Temple and Lehmann bounds for a Coulomb potential with delayed screening in two dimensions, |m| = 1

In the continuum in two dimensions, H = −½∇² + V(r) in atomic units, with V(r) = −(1/r + 0.05)e^(−0.05r). Bound the lowest level E with |m| = 1, using N-term polynomials in r times r^(3/2) e^(−0.7r) or in r² times r^(3/2) e^(−0.1r²) as reduced radial functions. Errors are relative to the binding energy.

Bounds are rounded outwards (lower ones down, upper ones up). Errors and the gap come from the printed numbers; errors marked "under" are worst cases, rounded up.

Temple's bound, E ≥ ⟨H⟩ − σ²/(ρ − ⟨H⟩) with σ² = ⟨H²⟩ − ⟨H⟩², follows from (H − E)(H − ρ) ≥ 0. It needs a ρ above ⟨H⟩ and no higher than the rest of this sector's spectrum. Interval arithmetic shows V ≥ −1/r. That Coulomb potential, a constant plus ½[−b/r] with b = 2, adds ½[−b²/(2n + 3)²] to that constant for n nodes. It therefore has its second level at ½[−(2/5)²] ≈ −0.0800, so take ρ = −0.08. For reference, node counting gives −0.218915314 < E < −0.218915313. The tables give the N-term Ritz upper bound, that state's variance and Temple bound, and Lehmann's lower bound. Brackets give errors from the middle of the node count's interval.

For u = r^(3/2) e^(−0.7r), Hu/u = 1.05/r − 0.245 − e^(−0.05r)/r − 0.05e^(−0.05r). ⟨1/r⟩ = 7/15 ≈ 0.4666667, ⟨e^(−0.05r)/r⟩ = 153664/365835 ≈ 0.4200364 and ⟨e^(−0.05r)⟩ = 614656/707281 ≈ 0.8690407, so ⟨H⟩ ≈ −0.2184884. The square is 1.1025/r² − 0.5145/r + 0.060025 − 2.1e^(−0.05r)/r² + 0.385e^(−0.05r)/r + 0.0245e^(−0.05r) + e^(−0.1r)/r² + 0.1e^(−0.1r)/r + 0.0025e^(−0.1r), so ⟨H²⟩ ≈ 0.3601500 − 0.2401000 + 0.0600250 − 0.6395054 + 0.1617140 + 0.0212915 + 0.2845630 + 0.0379417 + 0.0018971 ≈ 0.0479769 and σ² ≈ 0.0002397. Temple subtracts 0.0002397/0.1385 ≈ 0.001731.
With u normalized and ru added, the matrices of 1, H and H² are S ≈ [[1, 2.85714], [2.85714, 10.2041]], H ≈ [[−0.218488, −0.638908], [−0.638908, −1.81069]] and G ≈ [[0.0479769, 0.13545], [0.13545, 0.529578]]. From the unrounded entries, Ritz's equation is λ² + 0.190736773λ − 0.00616865590 ≈ 0. Lehmann's bound, the best Temple bound in the span, is the root below ρ of det(G − ρH − λ(H − ρS)), here λ² − 0.469290708λ − 0.150659059 ≈ 0.
N | Ritz | its σ² | its Temple bound | Lehmann
1 | −0.21848 (0.20%) | 0.000240 | −0.2203 (0.63%) | −0.2203 (0.63%)
2 | −0.21891507 (0.00011%) | 2.44×10⁻⁷ | −0.2189169 (0.00072%) | −0.21891556 (0.00011%)
3 | −0.2189153135 (under 3×10⁻⁷%) | 1.33×10⁻¹⁰ | −0.2189153145 (under 7×10⁻⁷%) | −0.2189153138 (under 4×10⁻⁷%)
At N = 3, the Ritz state's innermost 1% of probability carries 48% of σ², and its outermost 1% carries 19%.

For u = r^(3/2) e^(−0.1r²), Hu/u = 0.4 − 0.02r² − e^(−0.05r)/r − 0.05e^(−0.05r). ⟨r²⟩ = 10, ⟨e^(−0.05r)/r⟩ ≈ 0.349849 and ⟨e^(−0.05r)⟩ ≈ 0.863139, so ⟨H⟩ ≈ −0.193006. The square is 0.16 − 0.016r² + 0.0004r⁴ − 0.8e^(−0.05r)/r − 0.04e^(−0.05r) + 0.04r e^(−0.05r) + 0.002r²e^(−0.05r) + e^(−0.1r)/r² + 0.1e^(−0.1r)/r + 0.0025e^(−0.1r), so ⟨H²⟩ ≈ 0.16000 − 0.16000 + 0.06000 − 0.27988 − 0.03453 + 0.10064 + 0.01663 + 0.16491 + 0.03097 + 0.00187 ≈ 0.06061 and σ² ≈ 0.02336. Temple subtracts 0.02336/0.1130 ≈ 0.2067.
Adding r²u gives S ≈ [[1, 10], [10, 150]], H ≈ [[−0.193006, −1.93182], [−1.93182, −16.4577]] and G ≈ [[0.060613, 0.490198], [0.490198, 6.19157]]. From the unrounded entries, Ritz's equation is λ² + 0.135444λ − 0.0111099 ≈ 0. Lehmann's is λ² + 0.00969124λ − 0.138370 ≈ 0.
N | Ritz | its σ² | its Temple bound | Lehmann
1 | −0.193 (12%) | 0.02336 | −0.400 (83%) | −0.400 (83%)
2 | −0.193 (12%) | 0.0233 | −0.400 (83%) | −0.377 (72%)
3 | −0.2089 (4.6%) | 0.01905 | −0.357 (63%) | −0.305 (39%)
4 | −0.20959 (4.3%) | 0.01949 | −0.360 (64%) | −0.301 (37%)
6 | −0.2138 (2.3%) | 0.0174 | −0.344 (57%) | −0.276 (26%)
8 | −0.2156 (1.5%) | 0.0157 | −0.332 (52%) | −0.263 (20%)
At N = 8 (1.1 s), the Ritz state's innermost 1% of probability carries 75% of σ², and its outermost 1% carries 1%.

With ρ = −0.08, the tables give at best −0.2189153138 ≤ E ≤ −0.2189153135, a gap of 1.4×10⁻⁷%.